A stack of six layers of electrons

Fermions with the Coulomb interaction fill parallel planes, each with density 1/(πr_s²) and a neutralizing background in that plane, with no tunnelling. In Hartree units, we bound the ground-state energy per particle, ε, for d = 20, 40 and 80.

Layer | Height z | Charge | r_s | Flavours | Principal masses
1 | 0 | −1 | 80 | 1 | 0.5, 2
2 | d | −1 | 50 | 2 | 1, 4
3 | 2d | −1 | 60 | 2 | 5, 20
4 | 4d | −1 | 60 | 1 | 1
5 | 5d | −1 | 60 | 4 | 0.5, 1
6 | 6d | −1 | 50 | 4 | 1, 4

Bounds on ε are rounded outwards (lower ones down, upper ones up). Gaps and the trial's gain come from the printed numbers.

A layer with ν flavours has kinetic energy at least t = 1/(ν m r_s²), and its Fermi sea has the exchange energy −8/(3π√ν r_s), with m the masses' geometric mean and exchange reduced by the ellipse. From above, each layer is independently a sea, a polarized sea or a crystal (a polarized determinant of Gaussians on a triangular lattice). Let x be its share of the particles.

Layer | Share x | t | Exchange | Best state | Kinetic | Potential
1 | 225/2577 | 0.000156 | −0.0103 | crystal | 0.000744 | −0.01313
2 | 576/2577 | 0.000100 | −0.0117 | crystal | 0.00113 | −0.02119
3 | 400/2577 | 0.0000139 | −0.00971 | crystal | 0.000355 | −0.01810
4 | 400/2577 | 0.000278 | −0.0141 | crystal | 0.00106 | −0.01751
5 | 400/2577 | 0.0000982 | −0.00702 | crystal | 0.00137 | −0.01735
6 | 576/2577 | 0.0000500 | −0.00824 | crystal | 0.00113 | −0.02119
So Σxt = 0.000108 and ε ≤ −0.0178.

From below (Onsager, Lieb–Narnhofer), smear each charge of layer i, and its background, over a ball of radius Rᵢ, and let zᵢⱼ be the layers' distances. By Newton's theorem that can only lower repulsion. The smeared energy is positive, once the self-energies 3x/(5R) are added. A sheet's potential is −2πn|z|, so unsmearing the backgrounds costs xᵢ⟨|zᵢⱼ + h − h′| − zᵢⱼ⟩/r_s,j² for each ordered pair of layers, h and h′ being heights in their balls. Within a layer that's 18xR/(35r_s²). For hollow shells 3/5 and 18/35 become 1/2 and 2/3.

d = 20 | 1 | 2 | 3 | 4 | 5 | 6
R | 45 | 40 | 40 | 41 | 39 | 41
R/r_s | 0.56 | 0.80 | 0.67 | 0.68 | 0.65 | 0.82
self-energy | 0.001164 | 0.003353 | 0.002328 | 0.002272 | 0.002388 | 0.003271
own background | 0.000316 | 0.001839 | 0.000887 | 0.000909 | 0.000865 | 0.001885
The overlap 5–6 (39 + 41 > 20) costs 0.000784, 2–3 (40 + 40 > 20) costs 0.000783, 4–5 (41 + 39 > 20) costs 0.000544, 1–2 (45 + 40 > 20) costs 0.000511 and 4–6 (41 + 41 > 40) costs 0.000147. The remaining overlaps 1–3, 1–4, 2–4, 3–4, 3–5 and 3–6 together cost 0.000174. So ε ≥ 0.000108 − 0.014776 − 0.006701 − 0.002943, which certifies −0.0244.

d = 40 | 1 | 2 | 3 | 4 | 5 | 6
R | 56 | 45 | 50 | 53 | 46 | 47
R/r_s | 0.70 | 0.90 | 0.83 | 0.88 | 0.77 | 0.94
self-energy | 0.000935 | 0.002980 | 0.001863 | 0.001757 | 0.002025 | 0.002853
own background | 0.000393 | 0.002069 | 0.001109 | 0.001175 | 0.001020 | 0.002161
The overlap 2–3 (45 + 50 > 40) costs 0.000299, 5–6 (46 + 47 > 40) costs 0.000271, 4–5 (53 + 46 > 40) costs 0.000247, 1–2 (56 + 45 > 40) costs 0.000219 and 3–4 (50 + 53 > 80) costs 0.000003. The remaining overlaps 1–3 and 4–6 together cost 0.000004. So ε ≥ 0.000108 − 0.012413 − 0.007927 − 0.001043, which certifies −0.0213.

d = 80 | 1 | 2 | 3 | 4 | 5 | 6
R | 75 | 52 | 62 | 62 | 60 | 53
R/r_s | 0.94 | 1.0 | 1.0 | 1.0 | 1.0 | 1.1
self-energy | 0.000698 | 0.002579 | 0.001502 | 0.001502 | 0.001552 | 0.002530
own background | 0.000526 | 0.002391 | 0.001375 | 0.001375 | 0.001330 | 0.002437
The overlap 1–2 (75 + 52 > 80) costs 0.000030, 4–5 (62 + 60 > 80) costs 0.000024, 2–3 (52 + 62 > 80) costs 0.000016 and 5–6 (60 + 53 > 80) costs 0.000015. So ε ≥ 0.000108 − 0.010363 − 0.009434 − 0.000085, which certifies −0.0198.

ε ≥ | d = 20 | d = 40 | d = 80
equal shells | −0.0255 (R = 32) | −0.0223 (R = 38) | −0.0207 (R = 47)
unequal shells | −0.0255 | −0.0223 | −0.0206
unequal balls | −0.0244 | −0.0213 | −0.0198
best gap/0.0179, the trial's gain over Σxt | 37% | 20% | 11%